Second-order bounds on the number of promoted electrons in hydrogen peroxide

Hydrogen peroxide, HOOH, is a chain H–O–O–H with dihedral angle τ (0° is cis), with its middle bond along z. It has O–H = 0.97 Å, O–O = 1.44 Å, ∠HOO = 100° and τ = 121°. Ĥ is the Coulomb Hamiltonian of 14 electrons (4 more are frozen) in 10 orbitals: 2a² 2b² 3b² 3a² 4a² 5a² 4b² of Hartree–Fock (RHF) in cc-pVDZ, and the 3 virtual combinations closest to the STO-3G space. Its rounded integrals define a finite-basis problem, not the continuum one. Energies are in Eh, with totals counted from E(RHF) = −150.784 Eh. The Fock levels are 2a −1.472 (87% on O), 2b −1.204 (82% on O), 3b −0.706 (85% on O), 3a −0.699 (80% on O), 4a −0.603 (99% on O), 5a −0.513 (96% on O), 4b −0.469 (98% on O), 5b 0.361 (98% on O), 6a 0.529 (62% on H) and 6b 0.552 (63% on H). Percentages are uncertified weights of orbitals on sets of like atoms and, below, of vectors in excitations i → a of the RHF determinant (only the largest are listed).

ψ is the lowest of 2500 ¹A states (in C₂), and A is the number of promoted electrons, the total occupation of the orbitals that RHF leaves empty. Operators are projected on these states. Enclose ⟨A⟩ in ψ with a width quadratic in the error of the trial states φ: configuration interaction truncated by excitation rank. A sharp floor under the second level may be used. Bounds are rounded outwards. Widths are taken from the printed bounds; other table entries, intermediate steps and diagnostics use unrounded values.

As exceptions, shares of the width and ratios quoted in the text come from the printed numbers. The bound s on the sine of φ's angle to ψ is rounded up.

The one-electron matrix of A has the rounded eigenvalues 0 (×7), 1 (×3). Filling the unrounded ones from either end with 7 pairs gives A₋ = 0 ≤ A ≤ A₊ = 6. The second ¹A level (89% 4b → 5b), rounded down, is β = 0.190. A verified Cholesky factorization of Ĥ − β plus a rank-one term proves that only ψ lies below it (this step needs the whole matrix, and is not timed below). Let E and a be the means in φ, r = (Ĥ − E)φ, σ = ‖r‖ and f = (A − a)φ. By Temple and Eckart, the sine of φ's angle to ψ is at most s = σ/√(σ² + (β − E)²).

For x ⊥ φ, subtracting [Ĥ, |x⟩⟨φ| − |φ⟩⟨x|] from A leaves ⟨A⟩ unchanged since ψ is an eigenstate (the hypervirial theorem). In φ, the mean becomes a′ = a − 2⟨r, x⟩ and the spread ρ = ‖f − Kx‖, where K is Ĥ − E projected off φ. Splitting ψ along and across φ then puts ⟨A⟩ between a′ ∓ 2sρ + s²(A∓ − a′ ∓ 2σ‖x‖), and solving Kx ≈ f removes the term linear in s.

CISDTQ has E = −0.0995 and σ = 0.01353, so s = 0.01353/√(0.01353² + 0.2895²) ≈ 0.0467. It has a = 0.1199, ‖f‖ = 0.4830 and ⟨r, f⟩ = 0. On f, K has mean 1.6680 and root mean square 1.7639, so the best multiple is x = (1.6680/1.7639²) f = 0.536 f, with ρ = 0.4830×√(1 − (1.6680/1.7639)²) ≈ 0.157. With x minimizing ρ among m vectors f, Kf, …:
m | ms | ρ | ‖x‖ | a′ | 2sρ | lower | upper
0 | – | 0.483 | 0 | 0.1199 | 0.0451 | 0.07 | 0.18
1 | 39 | 0.157 | 0.259 | 0.1199 | 0.0147 | 0.105 | 0.148
2 | 77 | 0.0741 | 0.315 | 0.1203 | 0.00692 | 0.113 | 0.141
4 | 130 | 0.0261 | 0.344 | 0.1201 | 0.00243 | 0.117 | 0.136
8 | 190 | 0.00455 | 0.355 | 0.1201 | 0.000425 | 0.119 | 0.134
16 | 280 | 0.000269 | 0.356 | 0.1201 | 2.51×10⁻⁵ | 0.119 | 0.133

At m = 8 the bounds are 0.1201 − 0.000425 − 0.00218×(0.120 + 0.0096) and 0.1201 + 0.000425 + 0.00218×(5.880 + 0.0096). The two terms in ρ are then 5.7% of the width, against 82% at m = 0. The last x is 14% 4a 5a → 5b², 14% 4a² → 5b² and 8.0% 5a² → 5b², and its largest contributions to a′ − a are 7.9×10⁻⁶ (3b² 3a² 4a 5a → 5b² 6a² 6b²), 7.7×10⁻⁶ (3b² 3a² 5a² → 5b² 6a² 6b²) and 6.0×10⁻⁶ (2b 3b 3a² 4a 5a → 5b² 6a² 6b²).

Diagonalization gives 0.120, from which these errors are counted. Each row uses the first m within 15% of its best width, and the last column divides its width by 0.120, the distance from RHF's 0 to the uncertified true 0.120 (A₋ or A₊ marks a bound no better than that):
φ | dimension | σ | s | error of a | of the last a′ | width at m = 0 | m used | lower | upper | relative width
RHF | 1 | 0.426 | 0.914 | −0.12 | −0.12 | 5.1 | 0 | A₋ | 5.1 | 42
CISD | 132 | 0.109 | 0.357 | −0.014 | −0.0050 | 1.2 | 4 | 0.07 | 0.90 | 6.9
CISDT | 596 | 0.102 | 0.335 | −0.011 | −0.0041 | 1.1 | 4 | 0.07 | 0.81 | 6.2
CISDTQ | 1514 | 0.0135 | 0.0467 | −0.00024 | −5.0×10⁻⁵ | 0.11 | 8 | 0.119 | 0.134 | 0.12
CISDTQ5 | 2246 | 0.0114 | 0.0394 | −0.00016 | −3.3×10⁻⁵ | 0.087 | 8 | 0.119 | 0.130 | 0.092

For RHF the commutator gains less than 15%. From CISD to CISDTQ5, s falls 9.1-fold, the plain width 14-fold and the corrected one 75-fold. Every other configuration has A ≥ 1, so the RHF determinant has a weight of at least 0.870 in ψ. The largest changes of occupation from RHF are 3a −0.029, 4a −0.032, 5b +0.068, 6a +0.026 and 6b +0.026 (uncertified).

Changing O–O from 1.44 Å, with new orbitals, CISDTQ5 gives:
O–O | RHF | range | s | m | ρ | a′ | lower | upper
1.30 Å | 0 | [0, 6] | 0.023 | 8 | 0.0029 | 0.0926 | 0.0923 | 0.0958
1.70 Å | 0 | [0, 6] | 0.11 | 8 | 0.014 | 0.208 | 0.202 | 0.269
1.90 Å | 0 | [0, 6] | 0.19 | 8 | 0.026 | 0.31 | 0.28 | 0.52
2.30 Å | 0 | [0, 6] | 0.50 | 4 | 0.092 | 0.5 | 0.2 | 2.0

So ⟨A⟩ rises at each step up to 1.90 Å.